The dipole moment μ_z of serine from energy bounds alone

Serine, C₃H₇NO₃, has the SMILES NC(CO)C(=O)O, whose order numbers its heavy atoms. The conformer taken has these (x, y, z) in Å: N1 (0.18, 1.41, 0.38), C2 (0.46, 0.02, 0.04), C3 (−0.27, −0.87, 1.07), O4 (0.08, −0.49, 2.38), C5 (0.12, −0.44, −1.37), O6 (0.41, −1.53, −1.82), O7 (−0.58, 0.48, −2.08), H on N1 (0.85, 2.04, −0.07), H on N1 (−0.74, 1.68, 0.03), H on C2 (1.53, −0.16, 0.18), H on C3 (0.01, −1.92, 0.93), H on C3 (−1.36, −0.79, 0.90), H on O4 (0.09, 0.49, 2.35), H on O7 (−0.77, 0.07, −2.94). Ĥ is the Coulomb Hamiltonian of 8 electrons (48 more are frozen) in 6 orbitals: 25a² 26a² 27a² 28a² of Hartree–Fock (RHF) in cc-pVDZ, and the span of their 2 most occupied MP2 natural virtuals. Its rounded integrals define a finite-basis problem, not the continuum one. Energies are in mEh, with totals counted from E(RHF) = −396.756 Eh. The Fock levels are 25a −486 (45% on O6), 26a −482 (32% on O6), 27a −440 (50% on O4), 28a −414 (48% on N1), 29a 390 (59% on C5) and 30a 810. Percentages are uncertified weights of orbitals on atoms and, below, of vectors in excitations i → a of the RHF determinant (only the largest are listed).

ψ is the lowest of 105 ¹A states (in C₁), and A is the dipole moment μ_z, Σqz over all charges q, about the centre of nuclear charge (in D). Operators are projected on these states. Enclose ⟨A⟩ in ψ from the concavity of the lowest energy of Ĥ + λA, using a sharp floor under the second level and these trial states, found anew at each λ in fixed orbitals: Ritz vectors in the Hartree–Fock determinant's Krylov spaces. Bounds are rounded outwards. Widths are taken from the printed bounds; other table entries, intermediate steps and diagnostics use unrounded values.

As exceptions, the worked example's bounds on ⟨A⟩, its δ, each λ* and ratios quoted in the text come from the printed numbers. The Ritz bound U is rounded up, and Temple's L down.

Shell by shell, RHF gives 6.685 (frozen electrons) + 2×3.592 (25a) − 2×0.363 (26a) − 2×6.784 (27a) − 2×0.890 (28a) ≈ −2.20. A's spectrum lies between A₋ = −3.9 and A₊ = 50.5. With ψ as a trial state, the lowest ¹A level of Ĥ + λ(A + 2.2) obeys E₀(λ) ≤ E₀(0) + λ(⟨A⟩ + 2.2). So ⟨A⟩ is enclosed by a Ritz bound U ≥ E₀(0) and Temple's L = E − σ²/(β − E) ≤ E₀(±λ), where E and σ are a trial state's mean energy and spread. β is the second level (at λ = 0, 56% 28a → 29a) rounded down, and is proved by an untimed Cholesky factorization after lifting the lowest state. λ is in mEh per D.

Krylov 4 (4 functions) has U = −26.2190. At λ = 5, L = −26.02482 − 5.9919²/(456 + 26.02482) ≈ −26.0994, so ⟨A⟩ ≥ −2.2 + (−26.0994 + 26.2190)/5 ≈ −2.177. At λ = −5, L = −26.57925 − 6.6015²/(429 + 26.57925) ≈ −26.6750, so ⟨A⟩ ≤ −2.2 + (−26.2190 + 26.6750)/5 ≈ −2.108.
λ | E | σ | β | L | ⟨A⟩
−20 | −28.9548 | 13.6 | 319 | −29.4828 | ≤ −2.036
−10 | −27.1301 | 8.06 | 412 | −27.2779 | ≤ −2.094
−5 | −26.5792 | 6.60 | 429 | −26.6750 | ≤ −2.108
−2 | −26.3420 | 6.12 | 438 | −26.4227 | ≤ −2.098
−1 | −26.2772 | 6.02 | 440 | −26.3549 | ≤ −2.064
0 | −26.2191 | 5.95 | 443 | −26.2946 | –
1 | −26.1676 | 5.91 | 446 | −26.2416 | ≥ −2.223
2 | −26.1226 | 5.89 | 449 | −26.1958 | ≥ −2.189
5 | −26.0248 | 5.99 | 456 | −26.0994 | ≥ −2.177
10 | −25.9778 | 6.52 | 467 | −26.0640 | ≥ −2.185
20 | −26.2692 | 8.26 | 483 | −26.4033 | ≥ −2.210

Summed over excited states, the uncertified curvature −E₀″(0) is χ = 2×0.468²/470 (56% 28a → 29a) + 2×0.836²/617 (38% 25a → 29a) + 2×0.662²/654 (73% 26a → 29a) + 2×0.769²/1024 (83% 28a → 30a) + … ≈ 0.00708. If the uncertainty δ = U − L(0) = 0.0756 and χ stayed constant, ±λ would give a width of 2δ/λ + χλ, which is least, 0.065, at λ* = √(0.1512/0.00708) ≈ 4.6. Of the actual 0.069, rounding aside, about 53% comes from curvature, 33% from the errors of L and the rest from the error of U.

For each trial space, trying round λ in a range set by λ*, the excitation gap and A's spread, and with the width in units of 0.0617, the distance from RHF's −2.2049 to the uncertified true −2.1432:
trial | dimension | ms each | δ | λ* | best λ tried | lower | upper | width
RHF | 1 | <0.1 | 100 | 170 | 100, −20 | −3.7 | 5.0 | 140
Krylov 2 | 2 | 0.2 | 4.6 | 36 | 50, −20 | −2.41 | −1.73 | 11
Krylov 4 | 4 | 0.3 | 0.076 | 4.6 | ±5 | −2.177 | −2.108 | 1.1
Krylov 6 | 6 | 0.4 | 0.0058 | 1.3 | ±1 | −2.152 | −2.133 | 0.31
Krylov 8 | 8 | 0.5 | 0.0014 | 0.63 | ±0.5 | −2.1478 | −2.1385 | 0.15

From Krylov 4 to Krylov 8, δ shrinks 54-fold and the width 7.4-fold. The RHF value, −2.20486, is first excluded by Krylov 4, and Krylov 8 proves that correlation in this space raises ⟨A⟩ by 0.0570 to 0.0664 D. ⟨A⟩ is negative, as Krylov 2 is the first to prove. Of the uncertified shift, 0.062, changes of occupation (chiefly 25a −0.015, 26a −0.011, 28a −0.004, 29a +0.023 and 30a +0.009) supply 0.183. The other −0.121 is off-diagonal, A_pq times the density matrix, with its largest terms from 25a–27a (2×4.32×(−0.00608) ≈ −0.053), 25a–26a (2×2.83×(−0.00848) ≈ −0.048) and 26a–28a (2×2.33×(−0.00307) ≈ −0.014).

Varying C5–O6 (moving its two sides rigidly), with new orbitals but λ kept near its best value above, Krylov 8 gives:
C5–O6 | RHF value | β − U | δ | λ | lower | upper
1.10 Å | −2.481 | 952 | 1.6×10⁻⁶ | ±0.5 | −2.4795 | −2.4746
1.21 Å | −2.205 | 469 | 0.0014 | ±0.5 | −2.1478 | −2.1385
1.40 Å | −1.785 | 386 | 0.0015 | ±1 | −1.8382 | −1.8292
1.60 Å | −1.441 | 425 | 0.0012 | ±0.5 | −1.5376 | −1.5299
1.90 Å | −1.492 | 176 | 0.078 | ±5 | −1.332 | −1.237

So ⟨A⟩ rises at each step from 1.10 Å to 1.90 Å.